The first gap of a non-separable three-dimensional optical lattice, without searching the zone

An atom in the infinite continuum has H = −(∂x² + 1.5∂y² + 0.75∂z²) + V, of period 2π in each coordinate, with

V = −0.8 C₁ − 0.8 C₂ − 0.6 C₃ + 0.3 C₄ + 1.5 C₅
C₁ = cos x
C₂ = cos y
C₃ = cos z
C₄ = cos y cos z
C₅ = cos x cos 2y cos z

All quantities are dimensionless, and Eₙ(k) is the nth Bloch level. Bound Δ = min E₂(k) − max E₁(k).

Bounds are rounded outwards (lower ones down, upper ones up). Percentages and bounds on Δ come from the printed numbers.

First compare with separable potentials. For factors in [−1, 1], a product falls short of 1 by at most the sum of their shortfalls, and is at most the mean of their squares. Both bounds are exact at the origin:

−1 + cos y + cos z ≤ C₄ ≤ 1/2 + (1/4) cos 2y + (1/4) cos 2z
−2 + cos x + cos 2y + cos z ≤ C₅ ≤ 1/2 + (1/6) cos 2x + (1/6) cos 4y + (1/6) cos 2z
V ≥ V₋ = −3.3 + 0.7 cos x − 0.5 cos y + 1.5 cos 2y + 1.2 cos z
V ≤ V₊ = 0.9 − 0.8 cos x + 0.25 cos 2x − 0.8 cos y + 0.075 cos 2y + 0.25 cos 4y − 0.6 cos z + 0.325 cos 2z

Their bands are sums of one-dimensional bands, whose edges are periodic or antiperiodic levels. Leaving out the constants:

axis | V₋: band 1 starts above | V₋: band 2 starts above | V₊: band 1 ends below
x | −0.208 | 0.527 | −0.182
y | −0.223 | 0.251 | −0.064
z | −0.585 | 0.469 | −0.127

So E₁ ≤ 0.9 − 0.182 − 0.064 − 0.127 = 0.527 and, exciting along y, E₂ ≥ −3.3 − 0.208 + 0.251 − 0.585 = −3.842. These bounds overlap, so they don't decide whether there is a gap.

Next put walls at x, y, z = ±π. Every Bloch state is allowed by free (Neumann) walls, and every state within hard (Dirichlet) walls obeys any Bloch condition. So at all k, E₂ is at least the second free level N₂, and E₁ at most the first hard level D₁. The box's states separate by parity. Term by term V ≥ −(0.8×1 + 0.8×1 + 0.6×1 + 0.3×1 + 1.5×1) = −4, and subdividing the cell proves V ≥ v = −2.93.

The factor cosⁿ(x/2) vanishes on the walls, and has ⟨−∂x²⟩ = n²/(8n − 4) and ⟨cos hx⟩ = n!²/[(n − h)!(n + h)!]. The product with n = 2, 1 and 2 has kinetic energy 1/3 + 3/8 + 1/4, and ⟨C₁⟩ = 2/3, ⟨C₂⟩ = 1/2, ⟨C₃⟩ = 2/3, ⟨C₄⟩ = 1/3 and ⟨C₅⟩ = 0. So D₁ ≤ −0.275.

N₂ is the least of the second all-even free level and the other parities' lowest ones.

In large bases of sines and cosines, Ritz's method and a Schur complement, with V ≥ −2.93 on the omitted functions, give:

walls | first function | its energy | lowest level | second level
free | 1 | 0 | [−0.627, −0.626] | [0.252, 0.253]
free | sin(z/2) | 0.4875 | [−0.15290, −0.15289] | –
free | sin(y/2) | 0.775 | [0.077, 0.078] | –
free | sin(x/2) | 0.65 | [0.185, 0.186] | –
free | sin(y/2) sin(z/2) | 1.3375 | [0.883, 0.884] | –
free | sin(x/2) sin(z/2) | 1.1375 | [0.727, 0.728] | –
free | sin(x/2) sin(y/2) | 1.425 | [0.989, 0.990] | –
free | sin(x/2) sin(y/2) sin(z/2) | 1.9875 | [1.662, 1.663] | –
hard | cos(x/2) cos(y/2) cos(z/2) | −0.2125 | [−0.34882, −0.34881] | –

So N₂ ≥ −0.15290, from the sin(z/2) level, D₁ ≤ −0.34881, and Δ ≥ 0.19591. Conversely, E₂ ≤ −0.15289 at k = (0, 0, 1/2) and E₁ ≥ −0.34882 at (1/2, 1/2, 1/2), so Δ ≤ 0.19593. Reflected in the walls, a box's states are Bloch states, and here the walls lose nothing within the precision. Smaller bases, with at least one function for each level, fall short of that upper bound on Δ as follows.

kinetic energy up to | free functions | N₂ ≥ | D₁ ≤ | Δ ≥ | relative shortfall | time
1 | 11 | −1.96 | −0.21 | −1.75 | 993% | 33 ms
2.5 | 31 | −0.91 | −0.24 | −0.67 | 442% | 0.1 s
5 | 70 | −0.189 | −0.307 | 0.118 | 40% | 38 ms
10 | 176 | −0.155 | −0.335 | 0.180 | 8.1% | 44 ms
20 | 451 | −0.15292 | −0.34876 | 0.19584 | 0.046% | 88 ms
40 | 1194 | −0.15290 | −0.34881 | 0.19591 | 0.010% | 0.2 s

Moving one pair of walls to 0 and 2π gives N₂ ≥ −0.581 and D₁ ≤ 0.376 for x; N₂ ≥ −0.47 and D₁ ≤ 0.131 for y; N₂ ≥ −0.572 and D₁ ≤ −0.026 for z. Each of these fails to separate the bands.